Band bottom of a face-centred cubic array of quantum dots with space group F4̄3m

A particle in the infinite continuum has H = −∇²/(4π²) + V. The cell is spanned by perpendicular vectors of length 1, with extra translations (0, 1/2, 1/2), (1/2, 0, 1/2) and (1/2, 1/2, 0). With centres in fractional coordinates, V = −0.8 in a ball of radius 0.13 centred at (1/4, 1/4, 3/4); V = −0.8 in a ball of radius 0.09 centred at (0, 0, 0); and V = 0 elsewhere. Bound its least energy E₀.

Bounds are rounded outwards (lower ones down, upper ones up), and each term in a sum's upper bound is rounded up. Percentage widths come from the printed numbers.

The balls fill f = 4×(4π/3)×0.13³ ≈ 0.0368111 and 4×(4π/3)×0.09³ ≈ 0.0122145 of the cell. So ⟨V⟩ ≈ −0.0392205, its variance is σ² ≈ 0.02984, and −0.8 ≤ E₀ ≤ −0.03922. Wave vectors are listed in the reciprocal basis, so exp(2πi G·r) is periodic for integers G = (h, j, l) that are all even or all odd, and |G|² = h² + j² + l². The ground state is periodic, and every wave but the constant has kinetic energy t = |G|² ≥ 3. Temple's bound is ⟨V⟩ − σ²/(3 − 0.8 − ⟨V⟩) ≥ −0.0526. Capping all those t at 3 lowers H to 3 + V minus 3 times the projector on the constant. So E is a lower bound if 3 + V − E is positive, with harmonic mean at least 3. At E = −0.05225 that mean is 1/(0.0368111/2.25225 + 0.0122145/2.25225 + 0.9509744/3.05225) ≈ 3.000008.

The Fourier coefficients are V(G) = Σ V f F S, where F = 3(sin x − x cos x)/x³ at x = 2π|G| × radius, and S is the mean of exp(−2πi G·r) over the centres. Let w sum |V(G)|² over a set of equivalent G, so that by Parseval the w total σ². Off the constant, H ≥ t − 0.8, so by the Schur complement any E below 2.2 with Σ w/(t − 0.8 − E) ≤ ⟨V⟩ − E is a lower bound. Try E = −0.0439, with F and w calculated from unrounded values:

G | count | t | x | F | S | w | w/(t − 0.7561) ≤
(1, 1, 1) | 8 | 3 | 1.41, 0.98 | 0.814, 0.907 | −i, 1 | 0.005222 | 0.002328
(2, 0, 0) | 6 | 4 | 1.63, 1.13 | 0.757, 0.878 | −1, 1 | 0.00113 | 0.000349
(2, 2, 0) | 12 | 8 | 2.31, 1.60 | 0.559, 0.766 | 1, 1 | 0.006876 | 0.000950
(3, 1, 1) | 24 | 11 | 2.71, 1.88 | 0.434, 0.690 | i, 1 | 0.005017 | 0.000490
(2, 2, 2) | 8 | 12 | 2.83, 1.96 | 0.397, 0.665 | −1, 1 | 0.000216 | 0.000020
(4, 0, 0) | 6 | 16 | 3.27, 2.26 | 0.268, 0.573 | 1, 1 | 0.00109 | 0.000072
(3, 3, 1) | 24 | 19 | 3.56, 2.46 | 0.189, 0.510 | −i, 1 | 0.00134 | 0.000074
(4, 2, 0) | 24 | 20 | 3.65, 2.53 | 0.166, 0.490 | −1, 1 | 2.16×10⁻⁷ | 0.000001

The remaining 0.0089488, or 30% of σ², has t ≥ 24 and adds at most 0.000385. The total, 0.004669, is under ⟨V⟩ − E ≥ 0.004679, so E₀ ≥ −0.0439, which beats −0.05225.

Now keep all waves below t = Λ, and write [g] for a function's matrix in them. Schur's bound subtracts ([V²] − [V]²)/(Λ − 0.8 − E) from [V]. Capping the kinetic energy at Λ replaces [V] by [1/(Λ + V − E)]⁻¹ − Λ + E, since a positive g is at least [1/g]⁻¹. Either way, E is a lower bound if t plus that matrix has no eigenvalue below E.

waves | Λ | Ritz (upper) | Schur | capped | width/(⟨V⟩ − E₀) | time
1 | 3 | −0.039 | −0.053 | −0.053 | 351% | 4 ms
15 | 8 | −0.0413 | −0.0450 | −0.0449 | 90% | 6 ms
59 | 16 | −0.04290 | −0.04377 | −0.04375 | 21% | 15 ms
169 | 32 | −0.04314 | −0.04342 | −0.04341 | 6.8% | 0.1 s
411 | 56 | −0.04319 | −0.04331 | −0.04331 | 3.0% | 0.8 s
965 | 99 | −0.043214 | −0.043266 | −0.043266 | 1.3% | 12 s

So −0.043266 ≤ E₀ ≤ −0.043214. The table's percentages take ⟨V⟩ − E₀ as 0.0039935. From 169 waves on, the width falls about as Λ^−1.5. The Ritz state has kinetic energy 0.0044, and 4.6% and 1.4% of its weight in the two sets of balls, which fill 3.7% and 1.2%.

Second-order perturbation theory has Σw/t ≈ 0.001741 + 0.000283 + 0.000860 + 0.000456 + 0.000018 + 0.000068 + 0.000071 + 1×10⁻⁸, plus at most 0.000373. Its energy, in [−0.04310, −0.04271], is provably too high.

At other strengths:

V scaled by | ⟨V⟩ | capped, one wave | E₀ from 411 waves
−1 | 0.03922 | 0.03122 | [0.035840, 0.035927]
0.25 | −0.00981 | −0.01047 | [−0.010043, −0.010035]
1 | −0.03922 | −0.05225 | [−0.04331, −0.04319]
4 | −0.15688 | −0.79329 | [−0.2510, −0.2479]